The monomer–dimer gas on a three-dimensional net with coordination 3 and 8

The infinite net has sites A, B and C in each cell (r₁,r₂,r₃). The bonds are A–B(0,−1,0), A–C, A–C(0,0,−1), B–C, B–C(0,0,−1), C–C(1,0,0), C–C(1,0,1) and their translates, where a bare letter means cell 0. Dimers cover bonds, no two sharing a site, with activity z = 1. Bound the pressure p = lim (ln Z)/N per site.

Bounds are rounded outwards (lower ones down, upper ones up), and the gaps between them come from the printed numbers.

By Heilmann–Lieb the matching polynomial's roots are real, with squares x ≤ 4(8 − 1) = 28. So p is the mean of g(x) = ½ ln(1 + x), whose derivatives alternate in sign. By Godsil, ⟨xᵏ⟩ counts closed walks of length 2k on the tree of self-avoiding paths.

From A or B, the paths of 1, 2, … steps number 3, 16, 82, 348, 1480, and the closed walks of 2, 4, … steps 3, 3² + 2 + 2×7 = 25, 3³ + 2×3×16 + 2² + 2×7² + 82 = 307, then 4437 and 69683.
From C, the paths of 1, 2, … steps number 8, 36, 152, 648, 2740, and the closed walks of 2, 4, … steps 8, 8² + 4×2 + 4×7 = 100, 8³ + 2×8×36 + 4×2² + 4×7² + 152 = 1452, then 22812 and 375948.
With six rings of 4 bonds per cell, the mean first departs from that on the tree of all non-reversing paths at k = 4: 10578 − 8×6/3 = 10562.

For k = 0, 1, …, the moments mₖ = ⟨xᵏ⟩ begin 1, 14/3, 50, 2066/3, 10562, 515314/3, 2898362, 150470306/3. The means of (28 − x)xᵏ begin 70/3, 242/3, 2134/3, 26162/3, 371894/3, 5733706/3.

A Gauss, Radau or Lobatto rule replaces the spectrum by a few weighted nodes with the same moments up to order K, fixing none, one or both ends of x's range as nodes. The others are the roots of a polynomial that is orthogonal under the weight which vanishes at those ends. The rule integrates a Hermite interpolant of g, whose remainder has one sign, so rules with a node at 0 give lower bounds and the others upper bounds.
K = 1: Lobatto gives (5/6) g(0) + (1/6) g(28), so p ≥ 0.280.
   Gauss gives g(14/3), so p ≤ 0.868.
K = 2: Radau gives (127/225) g(0) + (98/225) g(75/7), so p ≥ 0.535.
   Radau gives 0.9507 g(121/35) + (127/2577) g(28) ≈ 0.7104 + 0.0830, so p ≤ 0.794.
K = 3: Lobatto gives (344/679) g(0) + 0.4769 g(97/11) + (73/4431) g(28) ≈ 0 + 0.5447 + 0.0277, so p ≥ 0.572.
   Gauss, from the roots of 127x² − 2049x + 3212, gives 0.76954 g(1.7595) + 0.2305 g(14.37) ≈ 0.391 + 0.315, so p ≤ 0.706.
K = 4: Radau, from the roots of 803x² − 16713x + 60568, gives 0.3752 g(0) + 0.4725 g(4.673) + 0.1523 g(16.14) ≈ 0 + 0.410 + 0.216, so p ≥ 0.626.
   Radau, from the roots of 946x² − 13697x + 18513, gives 0.73107 g(1.5088) + 0.2639 g(12.97) + 0.005028 g(28) ≈ 0.3362 + 0.3479 + 0.0085, so p ≤ 0.693.
K = 5: Lobatto, from the roots of 3267x² − 62810x + 200683, gives 0.3452 g(0) + 0.4754797 g(4.046960) + 0.1777 g(15.18) + 0.001634 g(28) ≈ 0 + 0.3848 + 0.2473 + 0.0028, so p ≥ 0.634.
   Gauss, from the roots of 17043x³ − 447266x² + 2778639x − 2340628, gives 0.6161 g(0.9960) + 0.2776 g(7.990) + 0.1063 g(17.26) ≈ 0.2129 + 0.3048 + 0.1544, so p ≤ 0.673.

Gaps are relative to the last row's midpoint, p ≈ 0.659, and K = 9 is skipped.
K | p ≥ | p ≤ | gap/p
6 | 0.649 | 0.669 | 3.0%
7 | 0.651 | 0.664 | 2.0%
8 | 0.6557 | 0.6621 | 0.97%
10 | 0.6576 | 0.6599 | 0.35%
11 | 0.6579 | 0.6592 | 0.20%
These rules and 11 exact moments took 1 s. The Mayer series begins 7/3 − 25/2 + 1033/9 − 5281/4 ≈ −1216, with growing terms. At K = 8, knowing only x ≤ 56 gives p ≤ 0.6626, and having no ceiling p ≤ 0.6631, which multiply the gap by 1.1 and 1.2.

The covered share of the sites is ρ = ⟨zx/(1 + zx)⟩. Its derivatives in x alternate too, and the rules without the top node are Padé approximants. These are the first few.
ρ ≤ 14z/(3 + 14z) ≤ 0.8236
ρ ≥ 98z/(21 + 225z) ≥ 0.3983
ρ ≤ (1778z + 9636z²)/(381 + 6147z + 9636z²) ≤ 0.7062
ρ ≥ (11242z + 113532z²)/(2409 + 50139z + 181704z²) ≥ 0.5326
ρ ≤ (238602z + 3705274z² + 7021884z³)/(51129 + 1341798z + 8335917z² + 7021884z³) ≤ 0.6547
K = 11 gives 0.6125 ≤ ρ ≤ 0.6196. The Bethe approximation, which ignores rings, gives p ≈ 0.6583, and that is not excluded by the bounds.